Weighted clusters for the spin-1/2 J–Q model on the dice lattice, Q = 0.5

Spins 1/2 sit on the infinite dice lattice (the dual of the tiling 3.6.3.6). Its 2D cell has three sites (A, B1, B2), and B1(1,0) is B1 shifted by (1,0) cells. Each cell's six bonds are equivalent, with J = 1: A–B1, A–B1(1,0), A–B1(0,1), A–B2, A–B2(−1,0), A–B2(0,−1).
H = Σ J Sᵢ·Sⱼ − Q Σ R counts each bond once, with Q = 0.5 and ħ = 1. Each cell has a term R on the rings A–B1(0,1)–A(0,1)–B2, A–B1(1,0)–A(1,−1)–B2(0,−1) and A–B1(1,0)–A(1,0)–B2. On a ring 1–2–3–4, R = Π₁₂Π₃₄ + Π₁₄Π₂₃, with the singlet projector Πᵢⱼ = 1/4 − Sᵢ·Sⱼ. Bound the ground-state energy per site, e.

Bounds are rounded outwards (lower ones down, upper ones up). Gaps and percentages come from the printed numbers.

Let c be the mean of ⟨S·S⟩ over the bonds and r that of ⟨R⟩ over the rings. Then e = 2c − 0.5 r. One bond has S·S = −3/4, 1/4 at total spin 0, 1, with levels −0.75, 0.25. R lies between 0 and 3/2. Term by term, e ≥ −3 × 0.75 = −2.2500.

Any state bounds e from above. These repeat a unit along the given cell vectors, perhaps with commuting or disjoint gates on top, so that interval arithmetic can evaluate them on the infinite lattice.
optimized unit | repeated by | e ≤
three unentangled spins | (1,0) (0,1) | −0.75 + 10⁻⁶
one 15-site cluster | (2,−3) (1,1) | −0.9196
one 15-site cluster joined by three 4-site and one 3-site gate | (2,−3) (1,1) | −0.9715

For Anderson's cluster bound, spread one cell's total couplings, 6 for c and −1.5 for r, over the matching terms in a cluster, to make an operator W. Averaged over its symmetry copies, ⟨W⟩ = 3e in the ground state, so e ≥ λ/3 for its lowest eigenvalue λ. The weights can be tuned, and other terms added with weights that cancel over equivalent places, since neither changes that average. These are six of 44 clusters tried with tuned weights, each the best trade-off of bound and simplicity in its size range, except V, picked as a weaker contrast:
I, B1 with its three neighbours and two further sites: B1, A, A(−1,0), A(0,−1), B2(−1,0), B2(0,−1)
II, A with five of its six neighbours and two further sites: A, B1, B2(−1,0), B2(0,−1), B1(1,0), B1(0,1), A(1,−1), A(−1,1)
III, a bond with its seven neighbours and two further sites: A, B1, B2, B2(−1,0), B2(0,−1), A(−1,0), A(0,−1), B1(1,0), B1(0,1), A(1,0), A(0,1)
IV, A with its six neighbours and six further sites: A, B1, B2, B1(1,0), B1(0,1), B2(−1,0), B2(0,−1), A(1,0), A(−1,0), A(0,1), A(0,−1), A(1,−1), A(−1,1)
V, B1 with its three neighbours and nine further sites: B1, A, A(−1,0), A(0,−1), B2(−1,0), B2(0,−1), B2(−1,−1), B2, B2(−2,0), B2(0,−2), A(1,−1), A(−1,1), A(−1,−1)
VI, a square with its ten neighbours and two further sites: A, B1, A(−1,0), B2(−1,0), A(0,−1), A(−1,1), B2, B1(1,0), B1(−1,0), B2(−2,0), A(1,0), A(−2,0), B1(0,1), B2(0,−1), B1(−1,1), B2(−1,−1)

The table has certified lower bounds on e, with the number of free weights in brackets. The gap is from a row's best bound to the best trial state's energy, relative to 0.9090, that state's depth below the infinite-temperature energy −0.0625.
cluster | sites | bonds | equal weights | tuned weights | added pair terms | added four-site terms | gap | seconds
I | 6 | 7 | −1.5317 | −1.3455 (3) | −1.3403 (4) | −1.3334 (10) | 40% | 0.1
II | 8 | 9 | −1.3388 | −1.0970 (4) | −1.0937 (8) | −1.0877 (40) | 13% | 0.3
III | 11 | 14 | −1.2824 | −1.0287 (3) | −1.0274 (9) | −1.0244 (99) | 5.8% | 13
IV | 13 | 18 | −1.2033 | −1.0250 (1) | −1.0250 (2) | −1.0242 (10) | 5.8% | 2
V | 13 | 15 | −1.2053 | −1.1695 (3) | −1.1115 (8) | −1.0878 (40) | 13% | 4
VI | 16 | 22 | −1.1706 | −1.0216 (7) | −1.0049 (24) | not run | 3.7% | 18
On VI, tuned weights close 75% of the gap from −1.1706 and added pair terms 8.4%. The 11 sites of III beat the 13 of V by 0.0634.

Number the sites of IV from 1 to 13. Each row's terms share its weight evenly.
for | terms | equal weight | mean in a ground state of that W | tuned weight
c | 1–2, 1–3, 1–4, 1–5, 1–6, 1–7 | 2 | −0.289 | 7.8
c | 2–9, 2–11, 3–8, 3–10, 4–8, 4–12, 5–10, 5–13, 6–9, 6–13, 7–11, 7–12 | 4 | −0.428 | −1.8
r | 1–4–8–3, 1–4–12–7, 1–5–10–3, 9–2–1–6, 11–2–1–7, 13–5–1–6 | −1.5 | 0.878 | −1.5
Equal weights let c be −0.428 on 2–9 but −0.289 on the equivalent 1–2. Tuning gives these two terms the weights −0.15 and 1.3, and both means become −0.331 in a mixture of the tuned W's lowest states. For total Sᶻ = 1/2, 3/2, 5/2, 7/2, 9/2, W's lowest levels are −3.0749, −3.0736, −3.0706, −3.0637, −3.0492, and no other sector goes below the least of them. With these rounded weights, interval Cholesky factorization proves W ≥ −3.0750, so e ≥ −1.0250.

The best lower bound is the table's entry for VI with added pair terms, whose certificate isn't printed. So −1.0049 ≤ e ≤ −0.9715, which is 0.2215 to 0.2549 below the unentangled state's −0.75. Diagonalizing 18 sites with periods (2,−2) (1,2) gives an uncertified −1.0004.
uncertified mean | optimum of cluster VI | best trial state | difference × coefficient in e
c | −0.3197 | −0.3125 | 0.0144
r | 0.7309 | 0.6929 | 0.0190
The last column adds up to 0.0334, which is cluster VI's gap.

Retuning cluster IV, without added terms, at other values of Q gives these bounds, beside its uncertified means:
Q | e ≥ | c | r
−0.1 | −0.5962 | −0.33 | 0.69
0.1 | −0.7369 | −0.33 | 0.71
0.3 | −0.8802 | −0.33 | 0.72
0.7 | −1.1710 | −0.33 | 0.73
0.9 | −1.3178 | −0.33 | 0.74
1.3 | −1.6130 | −0.33 | 0.74
Used as a trial state at another Q, the original ground state has energy e + (−r)(Q − 0.5), which can't be below that row's bound. Since e ≤ −0.9715, Q = 1.3 gives r ≤ (−1.6130 + 0.9715)/(−0.8) ≤ 0.802 and Q = −0.1 gives r ≥ (−0.5962 + 0.9715)/0.6 ≥ 0.625.